A one-dimensional mixture of two Bose gases and two Fermi gases with contact repulsion

Spinless particles fill an infinite line, with ħ = 1, total density 1 and pair potentials λc δ(x − x′). We bound the ground-state energy per particle, E, at λ = 0.05, 0.2, 1 and 2.

Species | Density | Mass | c with A | c with B | c with C | c with D
A (boson) | 0.2 | 1 | 4 | 2 | 1 | 3
B (boson) | 0.5 | 1 | 2 | 6 | 3 | 2
C (fermion) | 0.2 | 5 | 1 | 3 | – | 1
D (fermion) | 0.1 | 1.25 | 3 | 2 | 1 | –

Bounds on E and e(γ) are rounded outwards (lower ones down, upper ones up). Gaps come from the printed numbers.

A Lieb–Liniger gas of density n, inverse mass μ and coupling g has the energy density μn³e(γ)/2, with γ = g/(μn). Here e rises from γ at weak coupling to π²/3, and is enclosed from its integral equation, at the unrounded γ. The lowest state of any symmetry is bosonic, so this is a lower bound for any set of species that share μ and g. Split H into such pieces, where the μ's of those that hold a species add to at most its 1/mass, and the g's of those that hold a pair to at most its λc. The pieces' energies add to a lower bound. Like fermions never meet, so their coupling counts as ∞.

λ | Piece | n | μ | g | γ | e(γ) ≥ | Energy
0.05 | ABCD | 1 | 0.086 | 0.05 | 0.581 | 0.4148 | 0.01784
0.05 | ABD | 0.8 | 0.3 | 0.05 | 0.208 | 0.1707 | 0.01311
0.05 | AD | 0.3 | 0.17 | 0.05 | 0.980 | 0.6295 | 0.00144
0.05 | BC | 0.7 | 0.114 | 0.1 | 1.25 | 0.7571 | 0.01480
0.05 | A | 0.2 | 0.444 | 0.05 | 0.563 | 0.4040 | 0.00072
0.05 | B | 0.5 | 0.5 | 0.1 | 0.400 | 0.3029 | 0.00947
0.05 | D | 0.1 | 0.244 | ∞ | ∞ | 3.289 | 0.00040
So E ≥ 0.0577.
0.2 | ABCD | 1 | 0.11 | 0.2 | 1.82 | 0.9853 | 0.0542
0.2 | ABD | 0.8 | 0.32 | 0.2 | 0.781 | 0.5271 | 0.0432
0.2 | AD | 0.3 | 0.33 | 0.2 | 2.02 | 1.057 | 0.0047
0.2 | BC | 0.7 | 0.09 | 0.32 | 5.08 | 1.781 | 0.0275
0.2 | A | 0.2 | 0.24 | 0.2 | 4.17 | 1.618 | 0.0016
0.2 | B | 0.5 | 0.48 | 0.48 | 2.00 | 1.050 | 0.0315
0.2 | D | 0.1 | 0.04 | ∞ | ∞ | 3.289 | 0.0001
So E ≥ 0.162. Unused coupling: BC 0.08.
1 | ABCD | 1 | 0.2 | 1 | 5.00 | 1.768 | 0.1768
1 | ABD | 0.8 | 0.38 | 1 | 3.29 | 1.425 | 0.1386
1 | AD | 0.3 | 0.218 | 1 | 15.3 | 2.582 | 0.0076
1 | A | 0.2 | 0.202 | 1 | 24.8 | 2.819 | 0.0023
1 | B | 0.5 | 0.42 | 4 | 19.0 | 2.700 | 0.0709
1 | D | 0.1 | 0.002 | ∞ | ∞ | 3.289 | 3×10⁻⁶
So E ≥ 0.396. Unused coupling: BC 2.
2 | ABCD | 1 | 0.2 | 1.5 | 7.50 | 2.096 | 0.2096
2 | ABD | 0.8 | 0.6 | 2.5 | 5.21 | 1.802 | 0.2768
2 | A | 0.2 | 0.2 | 4 | 100 | 3.162 | 0.0025
2 | B | 0.5 | 0.2 | 8 | 80.0 | 3.131 | 0.0391
So E ≥ 0.528. Unused coupling: AC 0.5, AD 2, BC 4.5, CD 0.5.

From above, a group of species shares one Lieb–Liniger wavefunction, with μ averaged over its particles and g over its pairs. Groups that overlap are independent, and add the mean field λc n n′ for each two of their species. Separate domains divide the line; n is then the density inside one, and its energy is weighted by its share.

λ | Group | Domain (share) | n | μ | g | γ | e(γ) ≤ | Energy
0.05 | A | 1 (1) | 0.2 | 1 | 0.2 | 1.00 | 0.6393 | 0.00256
0.05 | B | 1 (1) | 0.5 | 1 | 0.3 | 0.600 | 0.4259 | 0.02662
0.05 | C | 1 (1) | 0.2 | 0.2 | ∞ | ∞ | 3.290 | 0.00263
0.05 | D | 1 (1) | 0.1 | 0.8 | ∞ | ∞ | 3.290 | 0.00132
Mean field adds 0.03600, so E ≤ 0.0692.
0.2 | A | 1 (1) | 0.2 | 1 | 0.8 | 4.00 | 1.585 | 0.0063
0.2 | B | 1 (1) | 0.5 | 1 | 1.2 | 2.40 | 1.182 | 0.0739
0.2 | C | 1 (1) | 0.2 | 0.2 | ∞ | ∞ | 3.290 | 0.0026
0.2 | D | 1 (1) | 0.1 | 0.8 | ∞ | ∞ | 3.290 | 0.0013
Mean field adds 0.1440, so E ≤ 0.229.
1 | AB | 1 (0.77) | 10/11 | 1 | 206/49 | 4.62 | 1.705 | 0.4932
1 | C | 2 (0.23) | 20/23 | 0.2 | ∞ | ∞ | 3.290 | 0.0498
1 | D | 2 (0.23) | 10/23 | 0.8 | ∞ | ∞ | 3.290 | 0.0249
Mean field adds 0.0870, so E ≤ 0.655.
2 | AB | 1 (0.77) | 10/11 | 1 | 412/49 | 9.25 | 2.255 | 0.6523
2 | C | 2 (0.23) | 20/23 | 0.2 | ∞ | ∞ | 3.290 | 0.0498
2 | D | 2 (0.23) | 10/23 | 0.8 | ∞ | ∞ | 3.290 | 0.0249
Mean field adds 0.1739, so E ≤ 0.901.

Method | λ = 0.05 | λ = 0.2 | λ = 1 | λ = 2
E ≥, pieces of one species (0.03 s per λ) | 0.0331 | 0.084 | 0.167 | 0.191
E ≥, pieces of up to two species (0.09 s) | 0.0530 | 0.150 | 0.342 | 0.413
E ≥, pieces of up to three species (0.2 s) | 0.0572 | 0.160 | 0.385 | 0.506
E ≥, pieces of up to four species (0.2 s) | 0.0577 | 0.162 | 0.396 | 0.528
E ≤, all independent | 0.0692 | 0.229 | 0.888 | 1.632
E ≤, one group | 1.3489 | 1.349 | 1.349 | 1.349
E ≤, all apart | 0.1696 | 0.379 | 0.803 | 0.973
E ≤, best grouping | 0.0692 | 0.229 | 0.655 | 0.901
best gap/upper bound | 17% | 29% | 40% | 41%